Slicing a valley into transverse oscillators

(a) A particle in two dimensions has H = −∇² + V with V = 2x⁴ − 4x² + (x²/2 + 1)²y² (ħ²/2m = 1). E₀ is its lowest energy. Bound E₀ from below by solving for y at fixed x, and from above by a trial state.
(b) As in (a), with V = 2x⁴ − 4x² + (x² + 1)²y².
(c) As in (a), with V = 2x⁴ − 4x² + (3x² + 1)²y².

Bounds are rounded outwards (lower ones down, upper ones up). Gaps and percentages come from the rounded numbers as printed.

(a) At fixed x the y oscillator has energy at least x²/2 + 1. So E₀ is at least the lowest level of a particle on the line, for which now V = 2x⁴ − 7x²/2 + 1. Its ground state is even, so work on x > 0. For real W(x), integrating ‖ψ′ + Wψ‖² by parts gives H = A†A + U, with A = d/dx + W and U = V + W′ − W² (W(0) = 0 leaves no boundary term). As A†A ≥ 0, E₀ ≥ inf U, and a number lies under U if the difference can be written with no negative term.

With W = ax², U = (2 − a²)x⁴ − 7x²/2 + 2ax + 1, and inf U is largest near a = 0.883. For W = x²,
  W′ = 2x and W² = x⁴
  U = x⁴ − 7x²/2 + 2x + 1
  U − 3/8 = x⁴ − 7x²/2 + 2x + 5/8 = x(x − 7/6)²(x + 7/3) + (7/12)(x − 127/126)² + 881/27216 ≥ 0
so E₀ ≥ 3/8 > 0.37.

With W = bx² + ax, U = (2 − b²)x⁴ − 2abx³ − (a² + 7/2)x² + 2bx + a + 1, and inf U is largest near a = −0.261 and b = 1.13. For W = 6x²/5 − 3x/10,
  W′ = 12x/5 − 3/10 and W² = 36x⁴/25 − 18x³/25 + 9x²/100
  U = 14x⁴/25 + 18x³/25 − 359x²/100 + 12x/5 + 7/10
  U − 7/10 = 14x⁴/25 + 18x³/25 − 359x²/100 + 12x/5 = x(x − 1)²(14x/25 + 883/720) + (2209/3600)x(x − 65/47)² ≥ 0
so E₀ ≥ 7/10 = 0.7.

Upper bound, in the plane. Under ψ², let x and y be independent Gaussians with variances α and β, and means 0. The Gaussian has ⟨H⟩ = 1/(4α) + 1/(4β) + 6α² − 4α + β(3α²/4 + α + 1), and α = 2/5 and β = 2/5 give E₀ ≤ 5/8 + 5/8 − 16/25 + 76/125 = 609/500 < 1.22.

So 0.70 ≤ E₀ ≤ 1.22, a gap of 17% of the zero-point energy (3.03). Numerically (uncertified) E₀ ≈ 1.028. On the same scale the lower bounds 0.37 and 0.70 miss it by 22% and 11%, and the upper by 6.3%. The problem on the line has its level near 1.012, so slicing causes 4.9% of the best lower bound's miss.

(b) At fixed x the y oscillator has energy at least x² + 1. So E₀ is at least the lowest level of a particle on the line, for which now V = 2x⁴ − 3x² + 1.

With W = ax², U = (2 − a²)x⁴ − 3x² + 2ax + 1, and inf U is largest near a = 1.00. For W = x²,
  W′ = 2x and W² = x⁴
  U = x⁴ − 3x² + 2x + 1
  U − 1 = x⁴ − 3x² + 2x = x(x − 1)²(x + 2) ≥ 0
so E₀ ≥ 1.

Upper bound, in the plane. The Gaussian has ⟨H⟩ = 1/(4α) + 1/(4β) + 6α² − 4α + β(3α² + 2α + 1), and α = 1/3 and β = 1/3 give E₀ ≤ 3/4 + 3/4 − 2/3 + 2/3 = 3/2 = 1.5.

So 1.00 ≤ E₀ ≤ 1.50, a gap of 15% of the zero-point energy (3.30). Numerically (uncertified) E₀ ≈ 1.295. On the same scale the lower bound misses it by 8.9%, and the upper by 6.2%. The problem on the line has its level near 1.256, so slicing causes 13% of the best lower bound's miss.

(c) At fixed x the y oscillator has energy at least 3x² + 1. So E₀ is at least the lowest level of a particle on the line, for which now V = 2x⁴ − x² + 1.

With W = ax, U = 2x⁴ − (a² + 1)x² + a + 1, and inf U is largest near a = 0.999. For W = x,
  W′ = 1 and W² = x²
  U = 2x⁴ − 2x² + 2
  U − 3/2 = 2x⁴ − 2x² + 1/2 = 2(x² − 1/2)² ≥ 0
so E₀ ≥ 3/2 = 1.5.

With W = bx² + ax, U = (2 − b²)x⁴ − 2abx³ − (a² + 1)x² + 2bx + a + 1, and inf U is largest near a = 0.853 and b = 0.617. For W = 2x²/3 + 5x/6,
  W′ = 4x/3 + 5/6 and W² = 4x⁴/9 + 10x³/9 + 25x²/36
  U = 14x⁴/9 − 10x³/9 − 61x²/36 + 4x/3 + 11/6
  U − 11/6 = 14x⁴/9 − 10x³/9 − 61x²/36 + 4x/3 = (14/9)x²(x − 1)² + 2x(x − 13/16)² + 5x/384 ≥ 0
so E₀ ≥ 11/6 > 1.83.

Upper bound, in the plane. The Gaussian has ⟨H⟩ = 1/(4α) + 1/(4β) + 6α² − 4α + β(27α² + 6α + 1), and α = 1/4 and β = 1/4 give E₀ ≤ 1 + 1 − 5/8 + 67/64 = 155/64 < 2.43.

So 1.83 ≤ E₀ ≤ 2.43, a gap of 14% of the zero-point energy (4.15). Numerically (uncertified) E₀ ≈ 2.154. On the same scale the lower bounds 1.50 and 1.83 miss it by 16% and 7.8%, and the upper by 6.7%. The problem on the line has its level near 2.030, so slicing causes 38% of the best lower bound's miss.